6 + 12 unequal charges on the sphere S² with the Coulomb repulsion 1/r

18 classical particles lie on the unit sphere in ℝ³: 6 of kind A with charge q = 1 and 12 of kind B with charge q = 2. A pair at chord distance r has the energy qq′ times 1/r. Enclose the lowest total energy E₀.

Bounds are rounded outwards (lower ones down, upper ones up). Unless stated otherwise, gaps come from the printed bounds.

With t = x·y = 1 − r²/2, two unit charges have f(t) = 1/(2 − 2t)^(1/2). The zonal polynomials of S² are P₁ = t, P₂ = (3t² − 1)/2, P₃ = (5t³ − 3t)/2, P₄ = (35t⁴ − 30t² + 3)/8, … By the addition theorem, Σ_ij z_i z_j P_k(t_ij) ≥ 0 for any weights z.

First take z = q. Then any h = Σ c_k P_k ≤ f with c₁, c₂, … ≥ 0 gives E₀ ≥ [900c₀ − 54h(1)]/2, as Σq = 30 and Σq² = 54. That is the Delsarte–Yudin problem for M = 50/3 ≈ 16.667 equal particles. If their low multipoles vanished, a particle's partners would have Σ t^j = M⟨t^j⟩ − 1, with the uniform average ⟨t^j⟩, that is −1, 4.5556, −1, 2.3333, −1, 1.381, … The best h of degree m touches f at the nodes t of their Gauss or Radau rule, with weights w, and proves 27 Σ w f. The table uses the unrounded t and w.
m | t (w) | f(t) | lower bound
1 | −0.064 (15.67) | 0.6856 | 289.9
2 | −1 (3.86), 8/33 (11.8) | 0.5000, 0.8124 | 311.0
3 | −0.615 (7.61), 0.457 (8.05) | 0.5565, 0.9593 | 323.00
4 | −1 (1.64), −0.368 (7.66), 0.543 (6.37) | 0.5000, 0.6045, 1.046 | 327.02
5 | −0.817 (3.79), −0.163 (6.52), 0.588 (5.36) | 0.5246, 0.6557, 1.102 | 328.59
6 | −1 (0.42), −0.763 (3.74), −0.136 (6.24), 0.592 (5.27) | 0.5000, 0.5326, 0.6636, 1.107 | 328.685

A single h touches f at the same t for all pairs, whatever their charges. Instead give pairs of the kinds a and b their own h_ab = c_ab + Σ G_k[a, b] P_k ≤ f. If the matrices G_k are positive semidefinite, each multipole term T_k = ½ Σ_ij q_i q_j G_k[a_i, a_j] P_k(t_ij) is nonnegative, and E is a constant plus Σ_pairs qq′(f − h_ab) + Σ T_k. A certificate of degree 4, checked in interval arithmetic, is
h_AA = 0.8514 + 0.612 P₁ + 0.391 P₂ + 0.227 P₃ + 0.096 P₄
h_AB = 0.8472 + 0.58 P₁ + 0.349 P₂ + 0.181 P₃ + 0.064 P₄
h_BB = 0.8397 + 0.55 P₁ + 0.312 P₂ + 0.145 P₃ + 0.043 P₄
The G_k pass an exact positivity test, with determinants 0.00020, 0.00019, 0.00015, 3.2×10⁻⁵. The constant is qq′c_ab for each pair, less ½q² Σ_k G_k[a, a] for each particle:
E₀ ≥ 15 × 0.8514 + 144 × 0.8472 + 264 × 0.8397 − 3 × 1.326 − 24 × 1.05 = 327.2706.

Semidefinite programs give the best certificates. The middle columns are the dual optimum's nearest shell with at least 0.05 partners, as t (partners), and are uncertified.
degree | A around A | A around B | B around B | lower bound | seconds
1 | −0.007 (5) | −0.042 (6) | −0.079 (11) | 290.0 | 0.08
2 | 0.322 (4.46) | 0.273 (4.32) | 0.22 (8.41) | 311.1 | 0.1
4 | 0.663 (3.13) | 0.588 (2.02) | 0.506 (4.82) | 327.35 | 0.2
5 | 0.735 (2.03) | 0.645 (1.75) | 0.541 (4.15) | 329.109 | 0.2
7 | 0.761 (0.74) | 0.662 (2.01) | 0.54 (3.86) | 329.375 | 0.4
12 | 0.756 (0.05) | 0.663 (2.25) | 0.549 (3.46) | 329.451 | 0.7
20 | 0.755 (0.07) | 0.663 (2.25) | 0.55 (3.46) | 329.451 | 1.1

The best of 800 numerical descents (point group C2) has its nearest pairs in these ranges (up to four in a row).
pairs | t (partners) | energy of all such pairs
A around A | 0.78 to 0.74 (1), 0.22 to 0.21 (1), −0.12 (0.67), −0.5 (0.33) | 11.809
A around B | 0.7 to 0.62 (1.83), 0.21 to 0.03 (1.17), −0.07 to −0.15 (0.67), −0.22 to −0.34 (1) | 117.474
B around B | 0.6 to 0.47 (3.5), 0.39 (0.33), 0.02 to −0.12 (2.17), −0.26 to −0.27 (1) | 200.366
So 329.451 ≤ E₀ ≤ 329.649. Relative to the correlation energy (the 93.35 saved over random positions), the gap is 1.0% with a single h of degree 6, and with matrices 42% at degree 1, 20% at 2, 2.5% at 4, 0.58% at 5, 0.29% at 7, 0.21% at 12 and 0.21% at 20.

From unrounded values, the last gap comes from f − h on BB pairs (28%), f − h on AB pairs (13%), T₈ (11%), T₇ (9%) and other terms, each no larger (39% in all). In the degree-20 certificate, the top eigenvectors of G₁, G₂, …, times the charges, weight a B 1.85, 1.7, 1.51, 1.26, 0.95, 0.55, −0.12 times as much as an A, against the charge ratio 2.